Two electrons on a sphere, between two solvable couplings

Two electrons on the surface of a sphere in ℝ³ have H = −½(∇₁² + ∇₂²) + V, with V = 3/r along the chord r, for unit radius. For a radius of 3 bohr the energy is E/9 hartree. E is the lowest level of symmetry ¹Fᵉ, whose states are functions of r times (ζ₁z₂ − ζ₂z₁)(ζ₁² − ζ₂²), with ζ = x + iy.

Bounds are rounded outwards (lower ones down, upper ones up), and λ's fraction of the way between the solvable couplings is rounded down. Relative errors come from the printed numbers.

Write the state as f(r) times the free state with orbital momenta 1 and 3. On f, H = 7 + K + V, and means ⟨…⟩ have the weight r⁵(4 − r²)² on [0, 2]. Here Krᵏ = ¼k(k + 10) rᵏ − k(k + 4) rᵏ⁻². With V = λ/r and ε = E − 7, f = Σcₖrᵏ needs k(k + 4)cₖ = λcₖ₋₁ + [¼(k − 2)(k + 8) − ε]cₖ₋₂, with c₀ = 1.

At λ = 0, f = 1 has ε = 0.

To end at degree 1 the series needs ε = 11/4, and then c₁ = (1/5)λ and c₂ = −11/48 + (1/60)λ². The largest zero of c₂, λ² = 55/4, λ ≈ 3.708099, gives the nodeless ground state f ≈ 1 + 0.7416r.

ε(λ) is concave, being a minimum of linear functions, and λ = 3 lies at least 0.80903 of the way from 0 to 3.708099, so ε ≥ 0.80903 × 11/4 ≥ 2.224. The two exact states, used as trial states, give the tangents 3 × 0.761905 ≤ 2.2858 and 11/4 − 0.708099 × 0.723770 ≤ 2.2375, whose slopes are their means of 1/r.

At λ = 3 itself, take ε = 1.8, the best from a scan, and stop at degree 1, working with exact coefficients and rounding only for display:
f ≈ 1 + 0.6r
(K + V − 1.8)f ≈ 0.5700r.
Both are positive, so Barta gives ε ≥ 1.8.

⟨Krᵏ⟩ = 0 and ⟨r⟩ = 320/231 give ⟨r²⟩ = 2. So Barta's unrounded f has ⟨f²⟩ ≈ 3.3823, mean 1.8 + 0.435678 and variance 0.00230. The second level is 6 at λ = 0, and it rises with λ, so Temple subtracts 0.00230/(6 − 2.235678).

Against the estimate ε ≈ 2.23532438 from 14 powers:
method | ε | relative error
chord | ≥ 2.224 | 0.51%
series of degree 1 | ≥ 1.8 | 19%
Temple | ≥ 2.23506 | 0.012%
better tangent | ≤ 2.2375 | 0.097%
mean of Barta's f | ≤ 2.23568 | 0.016%
Hence 9.23506 ≤ E ≤ 9.23568.